Foreseeing from small pieces where a 2-RDM bound needs help: three Si–H σ bonds and one Si–Si σ bond of disilane with its Si1–Si2 bond stretched to 2.60 Å

Disilane (H₆Si₂, SMILES [SiH3][SiH3], with its heavy atoms numbered from the left), with its Si1–Si2 bond stretched from 2.31 to 2.60 Å. Bond lengths in Å: Si1–H3, Si1–H4, Si2–H8 1.47. We keep 8 electrons in 8 localized RHF/6-31G orbitals, and freeze the other 26. Filled in the mean field: 1 = σ(Si1–H3), 2 = σ(Si1–H4), 3 = σ(Si2–H8), 4 = σ(Si1–Si2). Empty: 5 = σ*(Si1–Si2), 6 = σ*(Si1–H3), 7 = σ*(Si1–H4), 8 = σ*(Si2–H8).

H = Σ h_pq E_pq + ½ Σ (pq|rs)(E_pq E_rs − δ_qr E_ps), where E_pq = a_p†a_q + b_p†b_q, and a and b annihilate up and down electrons. Our bounds are for this finite model, defined by these rounded integrals, with h_pq = h_qp, (pq|rs) = (qp|rs) = (rs|pq) and all others zero. Repulsion integrals under 12 were replaced by their mean field. All energies are in millihartree.
h11 = −2472, h22 = −2445, h33 = −2188, h44 = −2420, h55 = −1963, h66 = −1855, h77 = −1846, h88 = −1572, h12 = −71, h13 = 1, h14 = −63, h15 = −75, h16 = −77, h17 = −64, h23 = 12, h24 = −63, h25 = −72, h26 = −64, h27 = −108, h28 = −15, h34 = −63, h35 = 101, h37 = −15, h38 = −19, h45 = −128, h46 = −65, h47 = −65, h48 = −65, h56 = −22, h57 = −22, h58 = 56, h67 = −37, h68 = −25, h78 = 46
(11|11) = 562, (11|22) = 275, (11|33) = 147, (11|44) = 254, (11|55) = 255, (11|66) = 495, (11|77) = 296, (11|88) = 151, (22|22) = 562, (22|33) = 133, (22|44) = 254, (22|55) = 255, (22|66) = 296, (22|77) = 495, (22|88) = 146, (33|33) = 562, (33|44) = 254, (33|55) = 255, (33|66) = 151, (33|77) = 146, (33|88) = 495, (44|44) = 425, (44|55) = 359, (44|66) = 271, (44|77) = 271, (44|88) = 271, (55|55) = 335, (55|66) = 266, (55|77) = 266, (55|88) = 266, (66|66) = 476, (66|77) = 309, (66|88) = 157, (77|77) = 476, (77|88) = 156, (88|88) = 476
(15|15) = 14, (16|16) = 125, (17|17) = 17, (25|25) = 14, (26|26) = 17, (27|27) = 125, (35|35) = 14, (38|38) = 125, (45|45) = 84, (46|46) = 16, (47|47) = 16, (48|48) = 16, (56|56) = 15, (57|57) = 15, (58|58) = 15, (67|67) = 19
(11|16) = −91, (11|26) = 32, (11|27) = 45, (11|35) = −14, (11|45) = 64, (11|46) = 33, (11|56) = 18, (11|57) = −17, (11|67) = 22, (22|16) = 45, (22|17) = 32, (22|27) = −91, (22|28) = 15, (22|35) = −13, (22|38) = 15, (22|45) = 64, (22|47) = 33, (22|56) = −17, (22|57) = 18, (22|67) = 22, (33|15) = 14, (33|25) = 13, (33|27) = 15, (33|37) = 15, (33|38) = −91, (33|45) = −64, (33|48) = 33, (33|58) = −18, (44|15) = 23, (44|16) = 39, (44|25) = 23, (44|27) = 39, (44|35) = −23, (44|38) = 39, (44|67) = −15, (55|15) = 14, (55|16) = 35, (55|25) = 14, (55|27) = 35, (55|35) = −14, (55|38) = 35, (66|16) = −78, (66|26) = 21, (66|27) = 43, (66|35) = −15, (66|38) = 13, (66|45) = 66, (66|46) = 21, (66|67) = 14, (77|16) = 43, (77|17) = 21, (77|27) = −78, (77|28) = 12, (77|35) = −15, (77|38) = 15, (77|45) = 66, (77|47) = 21, (77|67) = 14, (88|15) = 15, (88|16) = 13, (88|25) = 15, (88|27) = 15, (88|37) = 12, (88|38) = −78, (88|45) = −66, (88|48) = 21
(16|45) = 14, (17|67) = 14, (26|67) = 14, (27|45) = 14, (38|45) = −14, (46|56) = 14, (47|57) = 14, (48|58) = −14

We want to raise a lower bound on the energy E of the lowest singlet. In a large molecule, trying every condition would be too slow. Can small pieces of it, as in the method of increments, tell us which to add? The variational 2-RDM (two-electron reduced density matrix) lower bound, or bootstrap, is a semidefinite program. Its unknowns are the one- and two-body moments (expectation values), and it minimizes ⟨H⟩ under conditions that the true state meets. The moments that it finds, the minimizer, need not be those of any state. They can be taken real, and averaged over spin rotations. We start with the sum rules ⟨N⟩ = 8, ⟨E_pq N⟩ = 8⟨E_pq⟩ and ⟨S²⟩ = 0, and with ⟨O†O⟩ ≥ 0 for every O that removes two electrons (the P condition), adds two (Q) or moves one (G). At each step we try several further conditions, and keep the cheapest that gains at least half as much as the best.

For orbital 1, say, α1 = a1†a1, β1 = b1†b1, α1′ = 1 − α1, n1 = E11, and m1 = 2 − n1. A configuration lists the number of electrons in each orbital. The upper bound comes from a trial state, here the lowest singlet eigenvector, at −11720.773. Its main configurations, with their weights rounded down, are 22220000 95.5%, 22202000 1.2%, 20220020 0.96%, 02220200 0.95%, 22020002 0.95%, 12211100 0.03%. Numbers are computed in floating point unless they are called proved. Proved bounds are rounded outwards. Unproved energies and gains can be off by 1 in their last digit, as we round them so that they add up. Working uses the printed numbers, an expectation value given without working uses the unrounded moments, and a 0 may be a small number rounded.

We group each empty orbital with the filled one with which it has the largest exchange integral (pq|pq), which gives {1,6}, {2,7}, {3,8} and {4,5}. A piece is a few of these groups, with the other orbitals frozen at their mean-field occupations. P, Q and G are exact for two electrons or two holes, so the error starts with pairs of groups. We compare them with the lowest singlet of each such piece that has two to four empty orbitals.
piece | filled orbitals | largest integral that excites both | gap
{1,2,6,7} | σ(Si1–H3) and σ(Si1–H4) | none | 0.285
{1,3,6,8} | σ(Si1–H3) and σ(Si2–H8) | none | 0.020
{1,4,5,6} | σ(Si1–H3) and σ(Si1–Si2) | (16|45) = 14 | 0.570
{2,3,7,8} | σ(Si1–H4) and σ(Si2–H8) | none | 0.057
{2,4,5,7} | σ(Si1–H4) and σ(Si1–Si2) | (27|45) = 14 | 0.565
{3,4,5,8} | σ(Si2–H8) and σ(Si1–Si2) | (38|45) = −14 | 0.567
If these errors simply added, the whole bound's would be 2.064.

Step 1. P, Q and G give −11724.224, which leaves a gap of 3.451. We show a few of the moments, rounded, in units of 10⁻⁴. We mostly pick ones that differ a lot from the trial state's, or that a test below depends on.
moment | meaning | trial state | minimizer
m2n7 | holes in σ(Si1–H4) times electrons in σ*(Si1–H4) | 406 | 462
n5n6 | electrons in σ*(Si1–Si2) times electrons in σ*(Si1–H3) | 10 | 163
n5n7 | electrons in σ*(Si1–Si2) times electrons in σ*(Si1–H4) | 10 | 163
E42² | a pair from σ(Si1–H4) to σ(Si1–Si2) | 44 | 102
E61² | a pair from σ(Si1–H3) to σ*(Si1–H3) | −1981 | −2064
E65² | a pair from σ*(Si1–Si2) to σ*(Si1–H3) | 45 | 103
E72² | a pair from σ(Si1–H4) to σ*(Si1–H4) | −1985 | −2069
Against the trial state, the minimizer changes the terms of H that move no electrons by +5.50. Among the others, it saves most on moving a pair from σ(Si1–H4) to σ*(Si1–H4) (−1.06), then a pair from σ(Si1–H3) to σ*(Si1–H3) (−1.04), then a pair from σ(Si1–Si2) to σ*(Si1–Si2) (−0.60).
With K = n5 + n6 + n7 + n8 electrons excited, ⟨K(K − 1)⟩/⟨K⟩ would be 1 for double excitations alone. It is 1.07 in the trial state and 2.49 in the minimizer, whose excitations come in larger bunches.

To find the numbered tests, we scan thousands of simple inequalities at the minimizer, and pick a few that it breaks, favouring short ones with a large estimated gain.

Erdahl's T2 condition is ⟨O†O + OO†⟩ ≥ 0 for any sum O of products of a creator followed by two annihilators. The three-body terms cancel.
(1) This tests the amplitude for moving a pair from σ*(Si1–Si2) to σ*(Si1–H3) with the T2 operators u = a5†a1a6, v = b6†b4a6 and w = b6†a1b5, writing (u,v) for ⟨u†v + vu†⟩.
(u,u) = ⟨α1α5′α6 + α1′α5α6′⟩ = ⟨α6 + α1′α5 − α1′α6 − α5α6⟩ = 117 + 42 − 115 − 40 = 4
(v,v) = ⟨β4α6β6′ + β4′α6′β6⟩ = ⟨α6 − β4′α6 + β4′β6 − α6β6⟩ = 117 − 39 + 39 − 116 = 1
(w,w) = ⟨α1β5β6′ + α1′β5′β6⟩ = ⟨β5 − α1′β5 + α1′β6 − β5β6⟩ = 160 − 42 + 115 − 40 = 193
(u,v) = ⟨a1†b6†b4a5⟩ = 0
(u,w) = ⟨a6†b6†b5a5⟩ = 52
(v,w) = ⟨−a6†b4†b5a1⟩ = −34
For O = 3u − 3v − w, (O,O) = 9(4) + 9(1) + 193 − 18(0) − 6(52) + 6(−34) = −278, which is impossible. The trial state gives 77.

T1 is like T2, but for products of three annihilators.
(2) This tests the amplitude for moving a pair from σ(Si1–H4) to σ(Si1–Si2) with the T1 operators u = a2b2a7, v = a1b1a7 and w = a4b4a7.
(u,u) = ⟨α2β2α7 + α2′β2′α7′⟩ = ⟨α7 + α2′β2′ − α2′α7 − β2′α7⟩ = 118 + 118 − 116 − 115 = 5
(v,v) = ⟨α1β1α7 + α1′β1′α7′⟩ = ⟨α7 + α1′β1′ − α1′α7 − β1′α7⟩ = 118 + 117 − 39 − 38 = 158
(w,w) = ⟨α4β4α7 + α4′β4′α7′⟩ = ⟨α7 + α4′β4′ − α4′α7 − β4′α7⟩ = 118 + 148 − 40 − 40 = 186
(u,v) = ⟨a2†b2†b1a1⟩ = 44
(u,w) = ⟨a4†b4†b2a2⟩ = 51
(v,w) = ⟨a4†b4†b1a1⟩ = 52
For O = 6u − v − w, (O,O) = 36(5) + 158 + 186 − 12(44) − 12(51) + 2(52) = −512, which is impossible. The trial state gives 137.

Braces limit O to some orbitals. We can ask that a few orbitals have a positive reduced density matrix, with only the electron numbers and spins that the other orbitals can complete. Its higher moments are new unknowns, shared with any other condition on those orbitals.
A condition's cost is its number of Lagrange multipliers: one for an equation or inequality, and r(r + 1)/2 for each spin block with r rows, which makes 6304 for P, Q and G. Its gain is the rise in the bound when we add it and solve again. Its gain in its piece is defined in the same way, for the piece made of its own orbitals, with the conditions kept so far that lie there.
condition | cost | gain in its piece | gain
T1 on {1,4,5,6} | 220 | 0.563 | 0.399
T1 on {3,4,5,8} | 220 | 0.560 | 0.477
density matrix of {1,2,6,7} | 945 | 0.285 | 0.806
density matrix of {1,3,6,8} | 945 | 0.020 | 0.067
density matrix of {2,3,7,8} | 945 | 0.057 | 0.140
density matrix of {2,4,5,7} | 945 | 0.565 | 0.655
We keep T1 on {3,4,5,8}, and the gap falls to 2.974.

Step 2.
moment | meaning | trial state | minimizer
m1n6 | holes in σ(Si1–H3) times electrons in σ*(Si1–H3) | 404 | 461
m2n6 | holes in σ(Si1–H4) times electrons in σ*(Si1–H3) | 9 | 162
n5n6 | electrons in σ*(Si1–Si2) times electrons in σ*(Si1–H3) | 10 | 155
n6n7 | electrons in σ*(Si1–H3) times electrons in σ*(Si1–H4) | 4 | 154
E61² | a pair from σ(Si1–H3) to σ*(Si1–H3) | −1981 | −2064
⟨K(K − 1)⟩/⟨K⟩ is 2.28, against 1.07 in the trial state.

The negative eigenvalues of the whole T1 matrix, over spin orbitals, add up to −1887 in those units, with most weight on products of the orbitals 245 (5%), 126 (4%), 267 (4%) and 145 (4%). Those of T2 add up to −8821, led by 7†45 (2%), 4†27 (2%), 6†45 (2%) and 4†16 (2%).

(3) This tests the amplitude for moving a pair from σ*(Si1–Si2) to σ*(Si1–H3) with the T2 operators u = b5†a1a6, v = b1†a1a4 and w = b6†a1a5.
(u,u) = ⟨α1β5′α6 + α1′β5α6′⟩ = ⟨α6 + α1′β5 − α1′α6 − β5α6⟩ = 117 + 41 − 115 − 39 = 4
(v,v) = ⟨α1β1′α4 + α1′β1α4′⟩ = ⟨β1′ − α1′β1′ + α1′α4′ − β1′α4′⟩ = 120 − 118 + 38 − 39 = 1
(w,w) = ⟨α1α5β6′ + α1′α5′β6⟩ = ⟨α5 − α1′α5 + α1′β6 − α5β6⟩ = 158 − 41 + 115 − 39 = 193
(u,v) = ⟨−a6†b1†b5a4⟩ = 1
(u,w) = ⟨−a6†b6†b5a5⟩ = −52
(v,w) = ⟨−a4†b6†b1a5⟩ = −33
For O = 3u + 2v + w, (O,O) = 9(4) + 4(1) + 193 + 12(1) + 6(−52) + 4(−33) = −199, which is impossible. The trial state gives 90.

(4) This tests the amplitude for moving a pair from σ(Si1–H3) to σ(Si1–Si2) with the T1 operators u = a1b1a6, v = a2b2a6 and w = a4b4a6.
(u,u) = ⟨α1β1α6 + α1′β1′α6′⟩ = ⟨α6 + α1′β1′ − α1′α6 − β1′α6⟩ = 117 + 118 − 115 − 115 = 5
(v,v) = ⟨α2β2α6 + α2′β2′α6′⟩ = ⟨α6 + α2′β2′ − α2′α6 − β2′α6⟩ = 117 + 118 − 41 − 40 = 154
(w,w) = ⟨α4β4α6 + α4′β4′α6′⟩ = ⟨α6 + α4′β4′ − α4′α6 − β4′α6⟩ = 117 + 144 − 39 − 39 = 183
(u,v) = ⟨a2†b2†b1a1⟩ = 44
(u,w) = ⟨a4†b4†b1a1⟩ = 52
(v,w) = ⟨a4†b4†b2a2⟩ = 52
For O = 7u − v − w, (O,O) = 49(5) + 154 + 183 − 14(44) − 14(52) + 2(52) = −658, which is impossible. The trial state gives 102.

T2′ extends T2 by letting each of its two squares add its own single annihilators, on any of the same orbitals, to O. Doublet or quartet limits O to that spin.
condition | cost | gain in its piece | gain
T1 on {2,3,7,8} | 220 | 0.031 | 0.017
quartet T2 on {1,3,6,8} | 300 | 0.001 | 0.004
quartet T2 on {2,4,5,7} | 300 | 0.558 | 0.373
quartet T2 on {3,4,5,8} | 300 | 0.000 | 0.032
density matrix of {1,2,6,7} | 945 | 0.285 | 0.783
T1 on {1,2,4,5,6,7} | 2695 | 2.304 | 2.077
T2′ on {1,2,6,7} | 2928 | 0.285 | 0.488
T2′ on {1,4,5,6} | 2928 | 0.570 | 0.514
We keep T1 on {1,2,4,5,6,7}, and the gap falls to 0.897.

Step 3.
moment | meaning | trial state | minimizer
m1n6 | holes in σ(Si1–H3) times electrons in σ*(Si1–H3) | 404 | 416
m2m3 | holes in σ(Si1–H4) times holes in σ(Si2–H8) | 5 | 162
m2n8 | holes in σ(Si1–H4) times electrons in σ*(Si2–H8) | 5 | 157
m3n6 | holes in σ(Si2–H8) times electrons in σ*(Si1–H3) | 4 | 54
E72² | a pair from σ(Si1–H4) to σ*(Si1–H4) | −1985 | −2014
⟨K(K − 1)⟩/⟨K⟩ is 1.78, against 1.07 in the trial state.

(5) X = α1′ + α3′ − α6 takes integer values, so X(X − 1) ≥ 0.
⟨½X(X − 1)⟩ = ⟨α6 + α1′α3′ − α1′α6 − α3′α6⟩ = 108 + 4 − 105 − 14 = −7, which is impossible. The trial state gives 2.3.

From here on, if no candidate gains much, we also try T2′ on one or two pieces of three groups, which we pick by an estimate on the whole molecule.
condition | cost | gain in its piece | gain
quartet T2 on {1,2,6,7} | 300 | 0.276 | 0.000
quartet T2 on {1,4,5,6} | 300 | 0.563 | 0.006
quartet T2 on {2,3,7,8} | 300 | 0.031 | 0.052
quartet T2 on {2,4,5,7} | 300 | 0.558 | 0.001
quartet T2 on {3,4,5,8} | 300 | 0.000 | 0.017
density matrix of {1,2,6,7} | 945 | 0.285 | 0.056
density matrix of {1,3,6,8} | 945 | 0.020 | 0.035
quartet T2 on {1,2,3,6,7,8} | 4095 | 0.355 | 0.091
quartet T2 on {1,2,4,5,6,7} | 4095 | 0.080 | 0.091
T2′ on {1,2,4,5,6,7} | 30201 | 0.225 | 0.375
T2′ on {2,3,4,5,7,8} | 30201 | 0.818 | 0.326
The last addition has cut the gain of quartet T2 on {2,4,5,7} from 0.373 to 0.001. We keep T2′ on {1,2,4,5,6,7}, and the gap falls to 0.522.

Step 4.
moment | meaning | trial state | minimizer
m2m3 | holes in σ(Si1–H4) times holes in σ(Si2–H8) | 5 | 143
m2n8 | holes in σ(Si1–H4) times electrons in σ*(Si2–H8) | 5 | 144
E72² | a pair from σ(Si1–H4) to σ*(Si1–H4) | −1985 | −2001
E83² | a pair from σ(Si2–H8) to σ*(Si2–H8) | −1977 | −1994
E82n7 | an electron from σ(Si1–H4) to σ*(Si2–H8), times electrons in σ*(Si1–H4) | 0 | −17
Against the trial state, the minimizer changes the terms of H that move no electrons by +1.42. Among the others, it saves most on moving a pair from σ(Si2–H8) to σ*(Si2–H8) (−0.22), then a pair from σ(Si1–H4) to σ*(Si1–H4) (−0.20), then a pair from σ(Si1–Si2) to σ*(Si1–Si2) (−0.13).
⟨K(K − 1)⟩/⟨K⟩ is 1.45, against 1.07 in the trial state.

The negative eigenvalues of T1 add up to −482, led by 278 (14%), 136 (11%), 238 (7%) and 378 (6%). Those of T2 add up to −1910, led by 3†27 (4%), 8†16 (3%), 8†38 (3%) and 7†27 (2%).

(6) This tests the amplitude for moving an electron from σ(Si1–H4) to σ*(Si2–H8) with the T1 operators u = a2a7b8 and v = a2b2a7.
(u,u) = ⟨α2α7β8 + α2′α7′β8′⟩ = ⟨α2′ − α2′α7 − α2′β8 + α7β8⟩ = 109 − 105 − 36 + 27 = −5, which is already impossible
(v,v) = ⟨α2β2α7 + α2′β2′α7′⟩ = ⟨α7 + α2′β2′ − α2′α7 − β2′α7⟩ = 108 + 105 − 105 − 103 = 5
(u,v) = ⟨b8†b2α2′ − b8†b2α7⟩ = 3 − (−4) = 7
For O = 2u − v, (O,O) = 4(−5) + 5 − 4(7) = −43, which is impossible. The trial state gives 18.4.

condition | cost | gain in its piece | gain
quartet T2 on {3,4,5,8} | 300 | 0.000 | 0.030
density matrix of {1,2,6,7} | 945 | 0.285 | 0.000
density matrix of {1,3,6,8} | 945 | 0.020 | 0.023
density matrix of {1,4,5,6} | 945 | 0.570 | 0.000
density matrix of {2,3,7,8} | 945 | 0.057 | 0.104
T2′ on {2,4,5,7} | 2928 | 0.565 | 0.000
quartet T2 on {1,2,4,5,6,7} | 4095 | 0.000 | 0.000
T2′ on {1,2,3,6,7,8} | 30201 | 0.422 | 0.109
T2′ on {1,3,4,5,6,8} | 30201 | 0.739 | 0.129
T2′ on {2,3,4,5,7,8} | 30201 | 0.818 | 0.245
The last addition has raised the gain of quartet T2 on {3,4,5,8} from 0.017 to 0.030. We keep T2′ on {2,3,4,5,7,8}, and the gap falls to 0.277.

At two of the four steps, a condition with the largest gain in its piece also gained most in the whole. These four additions cost 63317. Leaving out each addition in turn would lose 0.000, 0.001, 0.294 and 0.245. So T1 on {3,4,5,8} could now be dropped. For comparison, P, Q and G would leave 0.473 with all of T1 at a cost of 15792, or 0.034 with all of T2′ at a cost of 164856.

For the conditions that we kept, the Lagrange multipliers write H as a constant plus terms with nonnegative expectation values (a sum-of-squares certificate, too long to print). Rounding them and the trial state, checking in exact arithmetic and rounding the result outwards proves −11721.051 ≤ E ≤ −11720.773.
Evaluating the certificate in the trial state shows where the remaining gap is, rounded so as to add up: 0.023 in P, 0.012 in Q, 0.130 in G, 0.001 in T1 on {3,4,5,8}, 0.002 in T1 on {1,2,4,5,6,7}, 0.072 in T2′ on {1,2,4,5,6,7} and 0.037 in T2′ on {2,3,4,5,7,8}.